Spectral gap of a quantum graph with eleven vertices and 17 wires

The wires are AB, AG, AI, BC, BE, CD, CJ, DF, DH, EF, EH, FG, FH, GI, GJ, HI, JK of length 1. The Hamiltonian is −d²/dx², with ψ continuous and outgoing slopes that add up to zero at each vertex, so λ₁ = 0. Bound the gap λ₂. How far does it rise when two vertices are merged?

Bounds are rounded outwards (lower ones down, upper ones up). Percentages and ratios come from the printed bounds.

Cutting JK disconnects the graph, so rearrangement compares it only with an interval of the same length 17 (Nicaise): λ₂ ≥ π²/289 ≥ 0.0341.

From above, take ψ linear on each wire, with A = 0, B = −1, C = 3, D = −2, E = −4, F = −3, G = 1, H = −4, I = −1, J = 8, K = 12.

wire | ℓ | ∫ψ′² | ∫ψ | ∫ψ²
AB | 1 | 1 | −1/2 | 1/3
AG | 1 | 1 | 1/2 | 1/3
AI | 1 | 1 | −1/2 | 1/3
BC | 1 | 16 | 1 | 7/3
BE | 1 | 9 | −5/2 | 7
CD | 1 | 25 | 1/2 | 7/3
CJ | 1 | 25 | 11/2 | 97/3
DF | 1 | 1 | −5/2 | 19/3
DH | 1 | 4 | −3 | 28/3
EF | 1 | 1 | −7/2 | 37/3
EH | 1 | 0 | −4 | 16
FG | 1 | 16 | −1 | 7/3
FH | 1 | 1 | −7/2 | 37/3
GI | 1 | 4 | 0 | 1/3
GJ | 1 | 49 | 9/2 | 73/3
HI | 1 | 9 | −5/2 | 7
JK | 1 | 16 | 10 | 304/3
all | 17 | 179 | −3/2 | 710/3

With its mean removed, λ₂ ≤ 179/(710/3 − (−3/2)²/17) = 36516/48253 ≤ 0.7568.

On all such functions, ∫ψ′² − 0.72∫ψ² has the diagonal (2.28, 2.28, 2.28, 2.28, 2.28, 3.04, 3.04, 3.04, 2.28, 2.28, 0.76) and the off-diagonals −1.12 for ℓ = 1. Of its pivots 2.28, 1.73, 1.55, 1.47, 1.03, −0.043, 116, 10.5, 1.94, 1.75, 0.042, one is negative, so these functions' gap exceeds 0.72. The rest of a general ψ vanishes at the vertices, adds its energy without a cross term, and costs at least π². By Cauchy–Schwarz, 1/λ₂ ≤ 1/0.72 + 1/π², so λ₂ ≥ 0.6710. Dividing the wires into equal elements, the same two arguments give:

length | nodes | lower | upper | width/upper | time
1 | 11 | 0.694 | 0.748 | 7.2% | 1 ms
1/2 | 28 | 0.702 | 0.716 | 2.0% | 2 ms
1/4 | 62 | 0.7045 | 0.7077 | 0.45% | 3 ms
1/8 | 130 | 0.70492 | 0.70572 | 0.11% | 8 ms

On a wire of length ℓ, a solution of energy k² is fixed by its end values, which allows an exact count. The number of levels below k² is Σ⌊kℓ/π⌋ plus the number of negative Gaussian pivots of the vertex matrix with diagonal Σ cot kℓ and off-diagonals −1/sin kℓ.

Here every kℓ is below π, so only the pivots count.

k | pivots, A to K | count
0.83968 | 2.69, 2.02, 1.80, 1.69, 1.09, −0.708, 14.5, 10.5, 2.16, 2.01, 1.3×10⁻⁵ | 1
0.83969 | 2.69, 2.02, 1.80, 1.69, 1.09, −0.709, 14.5, 10.5, 2.16, 2.01, −2.2×10⁻⁵ | 2

The count alone gives 0.705062 ≤ λ₂ ≤ 0.705080, and its lower bound is 21 times the first one.

Merging is one constraint, so the new gap lies between λ₂ and λ₃. The same count gives λ₃ ≤ 1.040, and is repeated for eight of the 55 pairs, starting where the trial ψ differs most.

merged | trial ψ at its vertices | new λ₂ ≥ | new λ₂ ≤ | change of midpoint
E with K | −4, 12 | 1.0395 | 1.0396 | +47%
E with J | −4, 8 | 1.0363 | 1.0364 | +47%
I with J | −1, 8 | 0.88992 | 0.88993 | +26%
C with J | 3, 8 | 0.82320 | 0.82321 | +17%
F with G | −3, 1 | 0.77641 | 0.77642 | +10%
E with I | −4, −1 | 0.71730 | 0.71731 | +1.7%
D with H | −2, −4 | 0.72149 | 0.72150 | +2.3%
D with F | −2, −3 | 0.71094 | 0.71095 | +0.83%

Among these, the largest rise is 47%, for E with K.